Ground-state bootstrap of an anharmonic well in a magnetic field

A spinless particle of unit mass and charge moves in ℝ², with ħ = 1, in a uniform field B = 3 across the plane. H = ½(p − A)² + V, with A = ½B(−y, x) and
  V = 3(x² + y²) − (x² + y²)² − 2x²y² + 0.25(x² + y²)³.
Bound the ground energy E₀ on both sides.

Bounds, including those on V and trial energies, are rounded outwards (lower ones down, upper ones up). Widths, growth factors and percentages come from the printed numbers.

Expanded,
  H = 0.5p_x² + 0.5p_y² − 1.5xp_y + 1.5yp_x + 0.25x⁶ + 0.75x⁴y² + 0.75x²y⁴ + 0.25y⁶ − x⁴ − 4x²y² − y⁴ + 4.125x² + 4.125y².
Means are averaged over the symmetries (x, y) → (−x, −y); y → −y with complex conjugation; (x, y) → (y, −x). The equations of motion are
  i[H, x] = p_x + 1.5y
  i[H, y] = p_y − 1.5x
  i[H, p_x] = 1.5p_y − 1.5x⁵ − 3x³y² − 1.5xy⁴ + 4x³ + 8xy² − 8.25x
  i[H, p_y] = −1.5p_x − 1.5x⁴y − 3x²y³ − 1.5y⁵ + 8x²y + 4y³ − 8.25y
and stationarity gives
  O = xp_x: ⟨p_x²⟩ + 1.5⟨xp_y⟩ + 1.5⟨yp_x⟩ − 1.5⟨x⁶⟩ − 3⟨x⁴y²⟩ − 1.5⟨x²y⁴⟩ + 4⟨x⁴⟩ + 8⟨x²y²⟩ − 8.25⟨x²⟩ = 0
  O = yp_y: ⟨p_y²⟩ − 1.5⟨xp_y⟩ − 1.5⟨yp_x⟩ − 1.5⟨x⁴y²⟩ − 3⟨x²y⁴⟩ − 1.5⟨y⁶⟩ + 8⟨x²y²⟩ + 4⟨y⁴⟩ − 8.25⟨y²⟩ = 0
No operator lowers the ground energy, so ⟨O†[H, O]⟩ ≥ 0:
  O = x − iy: −⟨xp_y⟩ + ⟨yp_x⟩ + 1.5⟨x²⟩ + 1.5⟨y²⟩ + 1 ≥ 0
  O = p_x + ip_y: −1.5⟨p_x²⟩ − 1.5⟨p_y²⟩ + 1.5⟨x⁵p_y⟩ − 1.5⟨x⁴yp_x⟩ + 3⟨x³y²p_y⟩ − 3⟨x²y³p_x⟩ + 1.5⟨xy⁴p_y⟩ − 1.5⟨y⁵p_x⟩ − 4⟨x³p_y⟩ + 8⟨x²yp_x⟩ − 8⟨xy²p_y⟩ + 4⟨y³p_x⟩ + 8.25⟨xp_y⟩ − 8.25⟨yp_x⟩ + 4.5⟨x⁴⟩ + 9⟨x²y²⟩ + 4.5⟨y⁴⟩ − 10⟨x²⟩ − 10⟨y²⟩ + 8.25 ≥ 0
  O = p_x − ip_y: 1.5⟨p_x²⟩ + 1.5⟨p_y²⟩ − 1.5⟨x⁵p_y⟩ + 1.5⟨x⁴yp_x⟩ − 3⟨x³y²p_y⟩ + 3⟨x²y³p_x⟩ − 1.5⟨xy⁴p_y⟩ + 1.5⟨y⁵p_x⟩ + 4⟨x³p_y⟩ − 8⟨x²yp_x⟩ + 8⟨xy²p_y⟩ − 4⟨y³p_x⟩ − 8.25⟨xp_y⟩ + 8.25⟨yp_x⟩ + 4.5⟨x⁴⟩ + 9⟨x²y²⟩ + 4.5⟨y⁴⟩ − 10⟨x²⟩ − 10⟨y²⟩ + 8.25 ≥ 0
  O = p_x − ix: −⟨p_x²⟩ + 1.5⟨xp_y⟩ − 1.5⟨yp_x⟩ − 1.5⟨x⁶⟩ − 3⟨x⁴y²⟩ − 1.5⟨x²y⁴⟩ + 7.75⟨x⁴⟩ + 12.5⟨x²y²⟩ + 0.75⟨y⁴⟩ − 14.25⟨x²⟩ − 4⟨y²⟩ + 4.625 ≥ 0
  O = p_y − iy: −⟨p_y²⟩ + 1.5⟨xp_y⟩ − 1.5⟨yp_x⟩ − 1.5⟨x⁴y²⟩ − 3⟨x²y⁴⟩ − 1.5⟨y⁶⟩ + 0.75⟨x⁴⟩ + 12.5⟨x²y²⟩ + 7.75⟨y⁴⟩ − 4⟨x²⟩ − 14.25⟨y²⟩ + 4.625 ≥ 0
Products of x and p are Weyl-ordered.

The lowest Landau level and V ≥ −0.001, which a sum of squares proves, give E₀ ≥ 1.499. With mixed moments, H equals 2.536 + v†Gv, where the positive pivots of G's Gaussian elimination show that it is a sum of squares:
  v = (p_y, ip_x, iy³, xy², ix²y, x³, iy, x), G = [0.5, −0.3509, 0.1203, 0, 0.3539, 0, −1.268, −0.75; −0.3509, 0.5, 0, −0.3539, 0, −0.1203, 0.75, 1.268; 0.1203, 0, 0.25, −0.1179, 0.1184, −0.03934, −0.5, 0.0657; 0, −0.3539, −0.1179, 0.5132, −0.3464, 0.1184, 0.195, −1; 0.3539, 0, 0.1184, −0.3464, 0.5132, −0.1179, −1, 0.195; 0, −0.1203, −0.03934, 0.1184, −0.1179, 0.25, 0.0657, −0.5; −1.268, 0.75, −0.5, 0.195, −1, 0.0657, 3.4102, 1.494; −0.75, 1.268, 0.0657, −1, 0.195, −0.5, 1.494, 3.4102], pivots ≈ 0.50, 0.25, 0.19, 0.020, 0.0070, 0.069, 0.0015, 0.0015
So E₀ ≥ 2.536.

By themselves, squares O†O with O above weight 3 add nothing, since their leading terms can't cancel. They count in the rows that impose both ⟨O†O⟩ ≥ 0 and ⟨O†[H, O]⟩ ≥ 0. The weights are 1 for x and y and 3 for each momentum. The table has the least and greatest ⟨H⟩ that the constraints allow, for all O up to a weight, from exactly checked semidefinite duals. The width between them is relative to E₀ − min V ≈ 2.59.

constraints | free moments | lower | upper | width | seconds
squares only | 9 | 2.537 | none | — | 0.02
both, weight 3 | 11 | 2.537 | 4.05 | 0.58 | 0.07
both, weight 4 | 18 | 2.565 | 3.07 | 0.19 | 0.1
both, weight 5 | 28 | 2.58536 | 2.599 | 0.0053 | 0.2
both, weight 6 | 37 | 2.585776 | 2.58656 | 3.0×10⁻⁴ | 0.8
both, weight 7 | 52 | 2.58580630 | 2.5858142 | 3.1×10⁻⁶ | 2
both, weight 8 | 67 | 2.58580646 | 2.58580689 | 1.7×10⁻⁷ | 7

A trial state with 46 oscillator states a mode gives E₀ ≤ 2.58580649. With constraints left out at weight 5, each bound's distance from the opposite end of the best interval, [2.58580646, 2.58580649], grows by the factor in brackets:

restriction | lower | upper
momenta appear in no product | 2.5817 (×9.2) | 3.75 (×88)
no O above weight 3 mixes variables | 2.5772 (×19) | 3.14 (×42)
⟨O†[H, O]⟩ ≥ 0 only to weight 4, stationarity kept | 2.5803 (×12) | 2.78 (×15)
⟨O†O⟩ only to weight 4 | 2.566 (×44) | 3.00 (×31)

With ⟨H⟩ at most the trial state's energy, the constraints bound other means, beside uncertified values.

mean of | certified at weight 5 | an optimum with squares only
L = xp_y − yp_x | [0.0052, 0.0083] | 0.12
x² + y² | [0.4281, 0.4305] | 0.55
(x² + y²)² | [0.3799, 0.3885] | 0.75

The trial states (x + iy)ᵐ exp(−(x² + y²)/4v) have energies
  m = 0: 0.25/v + 8.25v − 10v² + 12v³ ≤ 2.594 at v = 0.21
  m = 1: 0.5/v − 1.5 + 16.5v − 30v² + 48v³ ≤ 3.462 at v = 0.22
At B = 0, weight 5 and a trial state put the ground energy in [2.0359, 2.0374], so the diamagnetic shift is in [0.54840, 0.54991]. Keeping the zero-field state adds B²⟨x² + y²⟩/8 ≈ 0.650, which is 18% above the shift's upper bound. In other fields, at weight 5:

B | E₀ | ⟨xp_y − yp_x⟩
1.5 | [2.189, 2.215] | [0.001, 0.018]
4.5 | [3.1169, 3.1240] | [0.004, 0.023]
6 | [3.7203, 3.7252] | [0.002, 0.022]